Bound states of a waveguide junction with four leads

↑ · · ·
A B · ↑
C D E F
G H I ·
J K L ·
↓ · ↓ ·

The lettered columns are 1, 1, 3 and 3 wide, and the rows, from the top, 2, 1, 3 and 3 high. Each arrow continues its row or column to infinity. With hard walls, bound the eigenvalues λₙ of −∇² below the continuum.

Bounds are rounded outwards (lower ones down, upper ones up). Gaps and binding energies come from the printed numbers.

The leads are 1 and 3 wide, so the continuum's edge is π²/9 = 1.096623. Hersch's method gives each shared border its own number p, and adds p∫ψ² over that border to the energy on one side and −p∫ψ² on the other, which changes nothing in total. Each piece then separates into intervals with these Robin coefficients at their ends (∞ at walls), and λ₁ is at least the lowest piece's level. The table gives each interval's two coefficients and its ground state, with rounded constants and coordinates measured within the piece, and adds up the exact levels, each rounded down.

piece | x ends: ground state | y ends: ground state | level ≥
A | (∞, −0.5): sin(1.17x) | (−0.92, 3.05): sinh(0.892(2−y) + 0.30) | 1.358 − 0.796 = 0.562
B | (0.5, ∞): sin(1.84(1−x)) | (−1.68, ∞): sinh(1.68(2−y)) | 3.373 − 2.809 = 0.564
C | (∞, −0.71): sin(0.906x) | (−0.63, 0.92): sinh(0.514(1−y) + 0.63) | 0.821 − 0.265 = 0.556
D | (0.71, 0.12): cos(0.842x − 0.70) | (−0.7, 1.68): sinh(0.385(1−y) + 0.23) | 0.709 − 0.149 = 0.560
E | (−0.12, 1.78): sin(0.349(3−x) + 0.19) | (−0.85, ∞): sin(0.661(1−y)) | 0.121 + 0.436 = 0.557
F | (−1.78, ∞): sinh(1.78(3−x)) | (∞, 0.74): sin(1.94y) | −3.169 + 3.747 = 0.578
G | (∞, −0.86): sin(0.639x) | (0.04, 0.63): sin(0.378(3−y) + 0.54) | 0.408 + 0.143 = 0.551
H | (0.86, −0.18): cos(0.653x − 0.92) | (0, 0.7): cos(0.364y) | 0.425 + 0.132 = 0.557
I | (0.18, ∞): sin(0.618(3−x)) | (0.05, 0.85): sin(0.413(3−y) + 0.45) | 0.382 + 0.170 = 0.552
J | (∞, −0.88): sin(0.593x) | (3.05, −0.04): sin(0.445y + 0.15) | 0.351 + 0.198 = 0.549
K | (0.88, −0.29): sin(0.528x + 0.54) | (∞, 0): sin(πy/6) | 0.278 + 0.274 = 0.552
L | (0.29, ∞): sin(0.661(3−x)) | (0.74, −0.05): sin(0.333y + 0.42) | 0.437 + 0.110 = 0.547

The leads at A and J, with p = −3.05, have π² − 3.05² ≥ 0.567 and the leads at F and L, with p = −0.74, have π²/9 − 0.74² ≥ 0.549. So λ₁ ≥ 0.547.

Cutting off a lead 1.5 widths down with a Robin wall of coefficient κ leaves a tail that costs at least its threshold minus κ². So λₙ is at least the smaller of that and the cut region's n-th level, which finite elements bound by Lehmann–Goerisch. The same functions, with tails that decay at the rate κ, give upper bounds. Binding is the edge minus the upper bound.

n | widest lead's κ | lower | upper | binding/edge | gap/binding
1 | 0.7288 | 0.565250 | 0.565252 | 48.5% | 0.00038%
2 | 0.2678 | 1.02483 | 1.02485 | 6.54% | 0.028%

Neumann cuts at the arrows' tails (Robin ones in narrower leads) leave level 3 at or above 1.636, so exactly two levels lie below the edge. The maps give the trial probabilities in percent (uncertified), with the sign of ψ, or ± where both signs matter.

n = 1, with 1% in the leads:
<1 <1  ·  ·
<1  1  1 <1
 3 14 38  ·
 2 10 30  ·

n = 2, with 21% in the leads:
 <1  <1   ·   ·
 <1  −2  −3  <1
 −2 −10 −22   ·
 +1  +5 +34   ·